An off-centre donor in a parabolic dot

The confinement has ω_x = 0.1, ω_y = 0.1 and ω_z = 0.1. In effective atomic units and without spin, H = ½p² + 0.005x² + 0.005y² + 0.005(z − 1)² − 1/r. Enclose E, the lowest level with L_z = m = 2, in the 3D continuum.

Bounds, including intermediate ones, are rounded outwards (lower ones down, upper ones up). Gaps and percentages come from the printed numbers.

Expanded, H = H₀ − 1/r with H₀ = ½p² + 0.005ρ² + 0.005z² − 0.01z + 0.005, where ρ² = x² + y². Its transverse frequency is 0.1. Its spectrum in the sector starts at E₀ = 3·0.1 + 0.5·0.1 = 0.35.

Dropping the harmonic terms leaves the Coulomb level n = 3, so E ≥ −1/18. The tangent 0.005ρ² ≥ 0.1519 − 1.155/ρ² turns |m| = 2 into 1.3 and n into 2.3, so dropping the well in z, E ≥ 0.0573. Giving 0.235p² to the attraction puts its level n = 3 at −(1/18)/0.47. Then H₀ − 0.235p² starts at 0.35·√0.53 ≥ 0.2548. Together, E ≥ 0.1365. From above, the trial function r² e^(−λr) with nℓ = 3d has ⟨H⟩ = 0.5λ² − (1/3)λ + 0.005 + 0.07/λ², and λ = 0.72 gives E ≤ 0.1593.

To prove E ≥ ε, show that H − ε has no negative eigenvalue. For a share t of the kinetic energy, write H − ε = [t(p² + λ²)/2 − 1/r] + W. The bracket is diagonal in the Sturmians, which are Coulomb functions with the common exponent λ and ⟨1/r⟩ = 1. Its entries are tλn − 1, with n = radial nodes + ℓ + 1, so only the first few are negative. If W ≥ 0, then W ≥ WP(PWP)⁻¹PW for any projector P (Aronszajn), and with P on a few Sturmians that leaves a finite matrix. For one function φ, with w = ⟨s, Wφ⟩ on each Sturmian s, the determinant changes sign, so that one negative eigenvalue is lifted, if ⟨φ, Wφ⟩ + Σw²/(tλn − 1) < 0. Sturmians left out of a table have w = 0.

Take t = 0.3993, λ = 0.8 and ε = 0.1434. Then H₀ − 0.19965p² starts at 0.35·√0.6007 ≥ 0.27126. That is at least ε + tλ²/2 = 0.271176, so W ≥ 0. For the single Sturmian φ with nℓ = 3d,
  Wφ = [1.44168/r − 0.4584 + 0.005ρ² + 0.005z² − 0.01z]φ.
The table has each operator's element between s and φ at λ = 1. By scaling, w is their sum with the weights −0.4584/0.8 = −0.573, 0.005/0.8³ ≈ 0.0097656, 0.005/0.8³ ≈ 0.0097656 and −0.01/0.8² = −0.015625, plus 1.44168 for s = φ.
s (nℓ) | overlap | ρ² | z² | z | w | tλn − 1 | w²/(tλn − 1)
3d | 3 | 36 | 6 | 0 | 0.13284 | −0.04168 | −0.42338
4d | −√6/2 | −18√6 | −3√6 | 0 | 0.19944 | 0.27776 | 0.14320
4f | 0 | 0 | 0 | 2√6 | −0.076547 | 0.27776 | 0.021095
5d | 0 | 36√21/7 | 6√21/7 | 0 | 0.26851 | 0.5972 | 0.12073
5f | 0 | 0 | 0 | −√3 | 0.027063 | 0.5972 | 0.00123
5g | 0 | −30√7/7 | 30√7/7 | 0 | 0 | 0.5972 | 0
6d | 0 | −9√14/7 | −3√14/14 | 0 | −0.054809 | 0.91664 | 0.0032772
6g | 0 | 3√70/7 | −3√70/7 | 0 | 0 | 0.91664 | 0
The last column and ⟨φ, Wφ⟩ = 0.13284 add up to −0.0010 < 0. That lifts the bracket's only negative entry, so E ≥ 0.1434.

Now P takes all Sturmians with n ≤ N. The upper bound is Rayleigh–Ritz's in the same shells, with its own λ, and both are checked in interval arithmetic.
N | functions | λ | t | lower | upper | gap/binding | seconds, given λ
3 | 1 | 0.8 | 0.3994 | 0.1434 | 0.160 | 0.081 | 0.03
4 | 3 | 1 | 0.2985 | 0.14379 | 0.1479 | 0.020 | 0.04
5 | 6 | 1.2 | 0.2272 | 0.14398 | 0.1453 | 0.0064 | 0.03
7 | 15 | 1.2 | 0.227 | 0.144230 | 0.144347 | 5.7e-4 | 0.05
9 | 28 | 1.2 | 0.227 | 0.1442443 | 0.1442543 | 4.9e-5 | 0.06
12 | 55 | 1.5 | 0.1573 | 0.14424886 | 0.14424902 | 7.8e-7 | 0.07
The binding energy obeys 0.20575098 ≤ E₀ − E ≤ 0.20575114, and relative gaps use its lower end. The earlier lower bounds fall short of the best upper one by 97.1% (free atom), 42% (tangent), 3.8% (shared kinetic energy) and 0.41% (one-function projection). For a host like ZnO (mass 0.27, permittivity 8) the energy unit is 115 meV, so this level lies about 23.7 meV below E₀.

Keeping only the lowest angular momenta, at N = 9 and the same λ, with t searched afresh:
max ℓ | its weight in ψ at N = 12 (uncertified) | lower | upper
2 | 0.98016 | 0.14351 | 0.1470
3 | 0.01963 | 0.1442404 | 0.144306
4 | 2.0e-4 | 0.1442443 | 0.1442549
5 | 1.5e-6 | 0.1442443 | 0.1442543
6 | 8.0e-9 | 0.1442443 | 0.1442543

The best Ritz function's moments (uncertified), with the first trial's in brackets, are ⟨1/r⟩ ≈ 0.227 (0.240), ⟨ρ²⟩ ≈ 22.1 (23.1), ⟨z²⟩ ≈ 4.01 (3.86) and ⟨z⟩ ≈ 0.544 (0).

Varying the offset, which leaves E₀ the same:
offset | binding at least | at most
0.1 | 0.20801 | 0.20803
0.6 | 0.20721 | 0.20723
1 | 0.20575 | 0.20576
1.3 | 0.20417 | 0.20419

The sector's lowest level of H + gz is concave in g, and its slope is the mean ⟨z⟩. So the chords between lower bounds at ±g and E ≤ 0.14424902 enclose that mean.
g | lower at g | lower at −g | mean ≥ | ≤
0.003 | 0.14563156 | 0.14236734 | 0.46 | 0.63
0.0003 | 0.14440943 | 0.14408328 | 0.534 | 0.553
0.00003 | 0.14426514 | 0.14423251 | 0.537 | 0.551